Flux 0 or π in the attractive Hubbard model on the triangular necklace

Spin-½ electrons move on an infinite one-dimensional lattice with sites A, B and C in each cell. Each cell's bonds, with the far end's cell offset in brackets, are of three types:
  α (in triangles): A–B, A–C
  β (in triangles): B–C
  γ (backbone): A–A(1)
Coordination numbers are 4 for A, and 2 for B and C.

  H = −Σ_bonds t T_ij + Σ_sites U d_i,

with T_ij = Σ_σ (c†_iσ c_jσ + h.c.), n_i = n_i↑ + n_i↓ and d_i = n_i↑ n_i↓. Here t = 1 and U = −2. In a second model t has the opposite sign on A–B, in every cell. Which has the lower ground-state energy per site e, at n = 1/3, 2/3, 1, 4/3 and 5/3 electrons per site?

Bounds are rounded outwards (lower ones down, upper ones up), and a tiny safety margin can shift even round values. Gaps come from the printed numbers.

Only the product of signs around a ring matters. The mean diagonal element of the k-th power of the matrix −t_ij sums closed walks of k steps. For k = 2 to 5 it is 8/3, −2, 40/3 and −50/3 in the first model, and 8/3, 2, 40/3 and 50/3 in the second, so rings of three sites tell them apart.

Lower bounds come from Anderson's argument. In a symmetry-averaged state equivalent terms have equal means, so one cell of H − μ Σ n_i has the same mean as any cluster operator h with the same total coefficient for each type of term. That mean is at least the lowest level of h over all particle numbers. The equivalent sites are B ~ C. In the second model the symmetries may change signs of c, so within a type a hopping on a reversed bond counts with a minus sign. The coefficients are optimized on the sites A0 B0 C0 A1, and then on A0 A1 B1 C1 A2 B2 C2 A3, there with T_ij and S_i·S_j allowed on further pairs (S_i the spin at i), in 8 s a point. Sites are named by position, so B1 is site B of cell 1. Upper bounds are from matrix-product states of bond dimension up to 56. The gap between the two is given relative to the energy that the upper bound gains over uncorrelated sites, filled at random so as to minimize just the on-site terms.

For the first model at n = 1, with sites numbered from 1 as listed, the coefficients on four sites, at μ = −0.31, round to
  h = −2(T_12 + T_13)/2 − T_23 − T_14 − 2.1 d_1 + 0.1 d_4 − 4(d_2 + d_3)/2 + 0.42 n_1 − 0.11 n_4 + 0.62(n_2 + n_3)/2.
With 0, 1, 2, … electrons the lowest levels are about 0.00, −1.86, −4.44, −4.92, −5.557, −5.02, −5.565, −4.73, −4.14. The proved minimum gives e ≥ [−5.5650 − 0.31 × 3]/3 = −2.165. A separate certificate, not shown, has less rounded coefficients, and its own minimum over all particle numbers gives −2.163.

For the second, the coefficients on four sites, at μ = −1.69, round to
  h = T_12 − T_13 − T_23 − T_14 − 2.1 d_1 + 0.1 d_4 − 2 d_2 − 2 d_3 + 1.67 n_1 + 0.02 n_4 + 1.69 n_2 + 1.69 n_3.
The levels are about 0.00, −0.59, −1.424, −0.88, −1.417, −0.78, −0.29, 2.28, 4.14. The proved minimum gives e ≥ [−1.4242 − 1.69 × 3]/3 ≥ −2.165. A separate certificate with less rounded coefficients gives −2.163.

The table's other lower bounds, including all those on 8 sites, come from separate certificates that are not shown. Unless stated otherwise, what follows uses the better lower bound in each row.
n | model | lower bound, 4 sites | lower bound, 8 sites | upper bound | uncorrelated sites | gap
1/3 | first | −1.120 | −0.987 | −0.953 | −0.333 | 5.5%
1/3 | second | −1.010 | −0.838 | −0.795 | −0.333 | 9.3%
2/3 | first | −1.798 | −1.703 | −1.700 | −0.667 | 0.29%
2/3 | second | −1.601 | −1.406 | −1.359 | −0.667 | 6.8%
1 | first | −2.163 | −1.966 | −1.916 | −1.000 | 5.5%
1 | second | −2.163 | −1.966 | −1.916 | −1.000 | 5.5%
4/3 | first | −2.267 | −2.073 | −2.025 | −1.333 | 6.9%
4/3 | second | −2.465 | −2.369 | −2.366 | −1.333 | 0.29%
5/3 | first | −2.343 | −2.171 | −2.128 | −1.667 | 9.3%
5/3 | second | −2.453 | −2.321 | −2.286 | −1.667 | 5.7%

The second energy minus the first lies, at
  n = 1/3: between −0.838 + 0.953 = 0.115 and −0.795 + 0.987 = 0.192, so the first model is lower.
  n = 2/3: between −1.406 + 1.700 = 0.294 and −1.359 + 1.703 = 0.344, so the first model is lower.
  n = 1: between −1.966 + 1.916 = −0.05 and −1.916 + 1.966 = 0.05, so these bounds do not decide. The energies are in fact equal: up to signs of c the second model reverses every t, and so does particle–hole conjugation.
  n = 4/3: between −2.369 + 2.025 = −0.344 and −2.366 + 2.073 = −0.293, so the second model is lower.
  n = 5/3: between −2.321 + 2.128 = −0.193 and −2.286 + 2.171 = −0.115, so the second model is lower.
The 4-site bounds already decide n = 2/3 and 4/3. By continuity the two energies cross between n = 2/3 and 4/3.